Free energy of the spin-½ Ising antiferromagnet in a tilted field on the honeycomb lattice at T = 3

The infinite honeycomb lattice has sites A and B in each cell (x,y). The bonds are A–B, A–B(−1,0), A–B(0,−1) and their translates, where a bare letter means cell 0. Each site has Pauli matrices X, Y, Z, and H is the sum of ZᵢZⱼ over bonds and −Xᵢ − 2 Zᵢ over sites. Bound f = −T ln tr e^(−H/T) per site.

Bounds are rounded outwards (lower ones down, upper ones up). Gaps and their scale Δ come from the printed numbers, and Δ is rounded up.

Cover the lattice with copies of a tile of N sites. The product of their Gibbs states gives Nf ≤ −T ln tr e^(−H_tile/T) + ⟨cut bonds⟩ (Gibbs–Bogoliubov). For a lower bound, put bonds related by H's symmetries in one class, and divide each coupling in the tile by the share of its class that the tiles keep. H is then the mean of that tiling's symmetric images, and as f is concave in H, Nf is at least the scaled tile's free energy.

The tile 1 = A, 2 = B has these levels.
on ↑↑, ↑↓, ↓↑, ↓↓, [−3, −1, −1, 0; −1, −1, 0, −1; −1, 0, −1, −1; 0, −1, −1, 5] gives −3.783, −1, −0.546, 5.328
With them unrounded, the trace is e^(1.26092) + e^(1/3) + e^(0.1819) + e^(−1.776) ≈ 6.293, and the cut bonds add 0.377, so f ≤ −2.5706. Scaling 1–2 by 3 makes the trace e^(1.29287) + e^(1) + e^(0.1074) + e^(−2.400) ≈ 7.566, so f ≥ −3.0355.

The tile 1 = B(0,−1), 2 = A, 3 = B, 4 = A(0,1), repeated by (1,0) and (0,2), has these levels.
−7.254, −5.609, −4.675, −4.020, −3.995, −2.187, −2.071, −0.831, −0.564, 0.775, 0.780, 3.554, 3.777, 5.372, 5.374, 11.576
With them unrounded, the trace is e^(2.42) + e^(1.87) + e^(1.56) + e^(1.34) + e^(1.33) + … ≈ 39.150, and the cut bonds add 0.5233, so f ≤ −2.6197. Scaling 1–2, 2–3, 3–4 by 2 makes the trace e^(2.60) + e^(2.41) + e^(1.89) + e^(1.79) + e^(1.29) + … ≈ 49.88, so f ≥ −2.9323.

These are the bounds from the most compact tiles found, with times that leave out that search.
N | bonds kept | f ≥ | f ≤ | time
2 | 1 of 3 | −3.0355 | −2.5706 | 0.01 s
4 | 3 of 6 | −2.9323 | −2.6197 | 0.02 s
6 | 6 of 9 | −2.8328 | −2.6780 | 0.03 s
10 | 11 of 15 | −2.8158 | −2.6909 | 2 s

Now order the sites by y, then x, then letter. Give each a shield, a few earlier sites, and let h be its bonds to earlier sites plus its field. By strong subadditivity, f is at least the mean over sites of ⟨h⟩ − T[S(site and shield) − S(shield)]. Each term alone is at least −T ln λmax(R), where R is e^(−h/T) traced over the site.
A has the earlier neighbours B(−1,0), B(0,−1), and R has eigenvalues 2.112, 2.582 (×2), 4.206. Its shield then grows by B(1,−1), B(2,−1).
B has the earlier neighbour A, and R has eigenvalues 2.226, 3.218. Its shield then grows by B(1,−1), B(−1,0), B(2,−1).
So −(3/2) ln(4.206 × 3.218) gives f ≥ −3.91. The Markov entropy decomposition instead minimizes that mean over density matrices that agree wherever their images under H's symmetries overlap, with shields grown to k sites. Its gap to the best tiling's f ≤ −2.6909 is given relative to Δ = 0.670, the most that the best lower bound lets f lie below −T ln 2.
k | unknown averages | f ≥ | gap/Δ | time
1 | 20 | −2.8265 | 20% | 0.1 s
2 | 38 | −2.7648 | 11% | 0.09 s
3 | 112 | −2.7550 | 9.6% | 0.2 s
4 | 764 | −2.7494 | 8.7% | 3 s

These are some uncertified averages in the density matrices that attain those bounds, with a dash where none of them holds the sites.
average | k = 1 | k = 2 | k = 4
⟨ZZ⟩ on A, B | −0.276 | −0.204 | −0.168
⟨X⟩ on A | 0.271 | 0.284 | 0.287
⟨Z⟩ on A | 0.255 | 0.265 | 0.276
⟨ZZ⟩ on B(−1,0), B(0,−1) | 0.927 | 0.277 | 0.151
⟨ZZ⟩ on A, B(1,−1) | – | −0.456 | 0.027

For comparison, the high-temperature series −T ln 2 − (13/4)T⁻¹ + 6T⁻² − (223/24)T⁻³ is no bound. It is set beside the bounds on f here.
T | k = 3 ≥ | tiles ≤ | series
12 | −8.553 | −8.535 | −8.552
6 | −4.574 | −4.539 | −4.577
3 | −2.755 | −2.690 | −2.840
3/2 | −2.035 | −1.926 | −3.293
3/4 | −1.825 | −1.668 | −16.211